Is there a gap in a four-state chain with the moves 00 ↔ 12 ↔ 21 and 13 ↔ 31?

Each site of an infinite chain has the states |0⟩, |1⟩, |2⟩, |3⟩, and H = Σhᵢ, where hᵢ acts on 2 consecutive sites as P₁ + P₂ + P₃, with orthogonal projectors on
P₁: 2|00⟩ + |12⟩ + |21⟩
P₂: 2|13⟩ − |31⟩
P₃: |02⟩
Bound Δ, the infimum of the positive spectrum over all finite defects and domain walls between zero-energy states.

Lower bounds on the levels εₘ are rounded down.

The moves conserve the counts N(1) − N(2) and N(3). Up to period 3, the repeating patterns on which no term acts are 1, 2, 3, 01, 03, 23, 011, 032, 033, 223 and 233.

On 3 sites, h₁+h₂ splits the strings on which it acts into connected classes:
000 012 021 120 210: [[8,2,2,2,2], [2,1,1,0,0], [2,1,7,0,0], [2,0,0,1,1], [2,0,0,1,1]]/6, characteristic polynomial x²(x − 1)(18x² − 36x + 7), eigenvalues 0 (×2), (6 − √22)/6, 1, (6 + √22)/6
001 100 112 121 211: [[4,0,0,2,2], [0,4,2,2,0], [0,2,1,1,0], [2,2,1,2,1], [2,0,0,1,1]]/6, eigenvalues 0 (×3), 5/6, 7/6
002 122 200 212 221: [[10,2,0,2,0], [2,1,0,1,0], [0,0,4,2,2], [2,1,2,2,1], [0,0,2,1,1]]/6, eigenvalues 0 (×2), 1/6, 1, 11/6
003 123 213 231: [[20,10,10,0], [10,5,5,0], [10,5,29,−12], [0,0,−12,6]]/30, characteristic polynomial x²(15x² − 30x + 13), eigenvalues 0 (×2), (15 − √30)/15, (15 + √30)/15
013 031 (and 1 more with this spectrum): [[4,−2], [−2,1]]/5, eigenvalues 0, 1
020 (and 5 more with this spectrum): 1
113 131 311 (and 1 more with this spectrum): [[4,−2,0], [−2,5,−2], [0,−2,1]]/5, eigenvalues 0, 3/5, 7/5
132 300 312 321: [[24,0,−12,0], [0,20,10,10], [−12,10,11,5], [0,10,5,5]]/30, characteristic polynomial x²(30x² − 60x + 29), eigenvalues 0 (×2), (30 − √30)/30, (30 + √30)/30

Lower bounds. Let εₘ be the least nonzero level of m consecutive terms with open ends. Terms more than 1 apart commute, so their products are ≥ 0, and ‖h‖ ≤ 1. Squaring the block and adding its translates, as Knabe did, then gives Δ ≥ (mεₘ − 1)/(m − 1), which no length below makes positive. A semidefinite program also looks for a γ for which H² − γH splits into positive m-term pieces and positive distant products, so Δ ≥ γ.
m | largest matrix | εₘ ≥ | in the class of | unknowns in the program | γ | seconds
2 | 5 | 1/6 | 002 | 3 | fails (≈ −0.59) | 0.02
3 | 15 | 0.0861 | 0000 | 35 | fails (≈ −0.11) | 0.06
4 | 29 | 0.0414 | 00000 | 335 | fails (≈ −0.040) | 0.2
5 | 87 | 0.0239 | 000000 | – | not run | 0.3
6 | 181 | 0.0136 | 0000000 | – | not run | 1

Upper bounds. H maps a finite defect in such patterns only to other shapes and positions of it, and any positive level among these is at least Δ (z is the Bloch phase per step, tried at ±1). A search of hundreds of defects for low levels gave these examples:
- …111 2 111… and …111 00 111… form a closed class, which travels in steps of 1. On it 6H = [[2+z+z⁻¹,2+2z⁻¹], [2+2z,4]]. At z = −1 there is 1 zero mode, and the next level is 2/3.
- …111 3 111… only hops, in steps of 1. On it 5H = 5 − 2z − 2z⁻¹. At z = 1 this is 1/5.
- …222 1 222… and …222 00 222… form a closed class, which travels in steps of 1. On it 6H = [[2+z+z⁻¹,2+2z⁻¹], [2+2z,10]]. Its rank is 1 at z = −1, with null vector (1, 0), but 2 at z = 1. So a band rises continuously from zero, as about 0.10 times the squared change in wave number.

Hence Δ = 0, and no block of any length could give a positive bound.